Local-energy lower bounds in the S sector of charges −2, −1, +3 with masses 3, 1, 12

Particles 1, 2 and 3 have charges −2, −1, +3 and masses 3, 1, 12, and move in continuous space. With ħ = 1,
H = p₁²/6 + p₂²/2 + p₃²/24 − 6/r₁ − 3/r₂ + 2/r₁₂,
where r₁ and r₂ are measured from particle 3 and p₃ = −p₁ − p₂.
The S sector has L = 0 and even parity. Its continuum starts at E∞ = −43.2, the 1s energy of the pair (1, 3), whose reduced mass is 2.4. Bound the bottom E₁ of its spectrum from below without knowing any higher level, with gaps relative to the binding energy B = E∞ − E₁.

Bounds and the final range are rounded outwards (lower ends down, upper ends up). Gaps come from the printed numbers.

Barta's inequality. Take φ = exp(−S), which needn't be normalizable. Writing ψ = φf gives ⟨H⟩ = ∫ |φ|² Σᵢ|∇ᵢf|²/(2mᵢ) + ⟨Hφ/φ⟩, so E₁ is at least the infimum of the local energy Hφ/φ = V + Σᵢ(ΔᵢS − |∇ᵢS|²)/(2mᵢ). The poles of the potential V cancel if S's slope in each distance is exactly that pair's reduced mass times its attraction, here 2.4 × 6, (12/13) × 3 and −0.75 × 2. That gives S₀ = 14.4r₁ + (36/13)r₂ − 1.5r₁₂ and, with θᵢ the angle at particle i,
Hφ/φ = −6351/130 + 7.2 cos θ₁ + (54/13) cos θ₂ − (216/65) cos θ₃.
This is least on a straight line, since a stationary triangle would need all three cosines' coefficients to share a strict sign. With particle 1, 2 or 3 in the middle it is −7179/130, −6387/130 or −4443/130, so E₁ ≥ −7179/130. Dropping the repulsion and p₃² gives −58.5, which is worse. From above, 111 Hylleraas terms give E₁ ≤ −43.68434, which sets the scale B ≈ 0.4843.

Cubic corrections. Take S = S₀ + P/(ℓ² + r₁² + r₂²) with ℓ = 0.2, where the cubic P leaves those slopes unchanged wherever two particles meet. Hφ/φ is concave in P, so the best P solves a convex problem. Its terms were dropped one at a time, always the one least missed on a sample of triangles. The table admits them in the reverse order, and gives the best bound so far:
term added | E₁ ≥ | gap/B
r₂(r₁² − r₁₂²) | −7179/130 | 24
r₁₂² | −52.19 | 18
r₁³ | −46.96 | 6.8
r₂³ | −46.51 | 5.8
[r₁r₂(r₁ + r₂ − r₁₂) + r₁₂(r₁² + r₂²)/2] | −46.02 | 4.8
r₁(r₂² − r₁₂²) | −45.93 | 4.6
r₁₂³ | −44.89 | 2.5
r₂² | −44.611 | 1.9
r₁² | −44.313 | 1.3
r₁₂(r₁² − r₂²) | −44.312 | 1.3
With all the terms, ℓ = 0.06 gives −44.647, ℓ = 0.5 gives −45.05 and ℓ = 1 gives −46.33.

Certificates. Clearing denominators turns Hφ/φ − E into a polynomial of degree 11, and its Bernstein coefficients are checked to be nonnegative on boxes of size and shape that cover all triangles, however large. With P's coefficients rounded, which can cost a little,
P = 0.14r₁₂² − 1.5r₁³ − 0.85r₂(r₁² − r₁₂²) proves E₁ ≥ −47.05;
P = 0.0754r₂² + 0.0679r₁₂² − 2.33r₁³ − 1.2r₂³ − 0.561r₁₂³ − 0.575r₁(r₂² − r₁₂²) − 1.44r₂(r₁² − r₁₂²) + 1.27[r₁r₂(r₁ + r₂ − r₁₂) + r₁₂(r₁² + r₂²)/2] proves E₁ ≥ −44.632. On a few triangles, the local energy of S₀ compares as follows with that for the last P, whose three parts use the unrounded slopes:
r₁, r₂, r₁₂ | Hφ/φ for S₀ | S's three slopes | V | terms linear in S | quadratic term | Hφ/φ
0.07, 0.14, 0.14 | −44.25 | 13.9, 2.62, −0.619 | −92.857 | 94.344 | −42.858 | −41.371
0.07, 0.35, 0.28 | −55.22 | 14.3, 1.61, 0.0570 | −87.143 | 89.929 | −45.553 | −42.767
0.07, 0.35, 0.42 | −34.18 | 14.1, 1.81, 0.0956 | −89.524 | 86.987 | −41.800 | −44.337
0.14, 0.07, 0.07 | −49.13 | 12.8, 3.00, −1.04 | −57.143 | 64.439 | −41.342 | −34.046
0.14, 0.21, 0.28 | −39.44 | 13.1, 2.71, −0.308 | −50.00 | 46.58 | −37.55 | −40.97
0.14, 0.7, 0.7 | −44.40 | 14.2, 1.36, 0.308 | −44.29 | 43.91 | −43.50 | −43.88
0.21, 0.28, 0.35 | −41.21 | 12.7, 2.67, −0.200 | −33.57 | 30.47 | −36.49 | −39.59
0.35, 0.14, 0.28 | −45.65 | 11.8, 3.54, −0.623 | −31.429 | 38.534 | −36.538 | −29.433

What holds the cubic bound down at ℓ = 0.2. The dual optimum (uncertified) is a distribution over the triangles where Hφ/φ is least. Each row merges nearby triangles and shows the heaviest:
weight | r₁, r₂, r₁₂
52% | infinitely large, as 0.01 : 1.00 : 1.00
36% | 0.100, 0.389, 0.437
5% | 0.044, 0.242, 0.198 (flat)
4% | 0.101, 0.123, 0.022 (flat)
3% | infinitely large, as 1.00 : 1.00 : ≈ 0 (flat)
< 1% | all others

Higher degrees. Take S = S₀ + P/(ℓ² + r₁² + r₂²)ⁿ, with P of degree 2n + 1 and ℓ from a coarse scan:
n | coefficients | ℓ | E₁ ≥ | gap/B | seconds
1 | 10 | 0.2 | −44.312 | 1.3 | 1
2 | 40 | 0.2 | −43.737 | 0.11 | 8
3 | 98 | 0.2 | −43.69284 | 0.018 | 50
So −43.69284 ≤ E₁ ≤ −43.68434. The binding energy lies between 0.48434 and 0.49284.